A Delsarte–Yudin test of the axes through the tensor product of simplices with 5 and 9 vertices as a ground state of 1/r⁴ on ℝP³¹

N = 45 undirected axes in ℝ³² act as classical particles. Two at an angle θ have the distance r = sin θ. The energy E sums 1/r⁴ over all 990 pairs, and E₀ is its minimum. The candidate is the axes through the tensor products of unit vectors to the vertices of regular simplices of 5 and 9 points.

Bounds are rounded outwards (lower ones down, upper ones up). Unlike other decimals, differences from a bound (also as percentages) use its printed value, and shares of the slack are rounded so that they add up.

Inner products multiply. Changing a factor contributes −1/4 and −1/8 respectively, in 4 and 8 ways. For axes these inner products are squared.

With t = cos²θ, a pair has f(t) = 1/(1 − t)². The zonal polynomials of ℝP³¹ are P₁ = (32t − 1)/31, P₂ = (408t² − 68t + 1)/341, P₃ = (3648t³ − 1368t² + 108t − 1)/2387, P₄ = (26752t⁴ − 17024t³ + 3040t² − 152t + 1)/12617, P₅ = (518144t⁵ − 485760t⁴ + 147840t³ − 16800t² + 600t − 3)/164021, … Decimals are calculated from unrounded values, and then rounded.
t | partners n | f | P₁ | P₂ | P₃ | P₄ | P₅
1/1024 | 32 | 1.001956 | −1/32 | 359/131072 | −0.00037530 | 6.7722×10⁻⁵ | −1.4815×10⁻⁵
1/64 | 8 | 4096/3969 | −1/62 | 19/174592 | 215/1396736 | −5.5176×10⁻⁵ | 1.7125×10⁻⁵
1/16 | 4 | 256/225 | 1/31 | −53/10912 | 83/152768 | −191/6459904 | −499/41989376
So E/N = ½ Σ n f = 22.43484. The candidate's structure factors S_k = 1 + Σ n P_k are S₁ = 0, S₂ = 1.0691, S₃ = 0.99140, S₄ = 1.0016, S₅ = 0.99962, so it's a 1-design. Any configuration's S_k are sums of squares, and for h = Σ c_k P_k,
2E/N = 45c₀ − h(1) + Σ n (f − h) + Σ_(k≥1) c_k S_k.
A bound needs h ≤ f and c₁, c₂, … ≥ 0.

Interpolating f at its own 1/1024, 1/1024, 1/64, 1/64, 1/16, 1/16 gives Newton coefficients 1.001956, 2.005871, 3.071727, 4.170914, 5.625456, 7.255399, and h = 1.072767 + 2.600501 P₁ + 4.535035 P₂ + 6.149225 P₃ + 5.533628 P₄ + 2.296732 P₅. It proves E₀/N ≥ 13.043, and misses the candidate by (c₂S₂ + c₃S₃ + c₄S₄ + c₅S₅)/2 ≈ 9.39.

With S₁ = 0 the 44 partners have the mean t = 13/1408, so Jensen's inequality suggests a tangent nearby. At t = 1/100, f = 10000/9801 and f′ = 2.06122, so the tangent is h = 1.064105 + 1.996807 P₁. The slack f − h = (10000/970299)(t − 1/100)²(299 − 200t)/(1 − t)² is nonnegative on [0, 1). Hence E₀/N ≥ (45c₀ − h(1))/2 ≈ (45 × 1.064105 − 10000/3267)/2, and
22.4119 ≤ E₀/N ≤ 22.4349.

These bounds differ by 0.0230, which is 2.0% of the 1.17 saved over random positions. Of the slack, 17.5% comes from t = 1/1024, 1.7% from t = 1/64 and 80.8% from t = 1/16. The candidate is not a ground state: numerical descent reaches a verified E/N ≤ 22.4129, which is below the candidate's E/N by 0.0219, or 95% of the gap. So 22.4119 ≤ E₀/N ≤ 22.4129.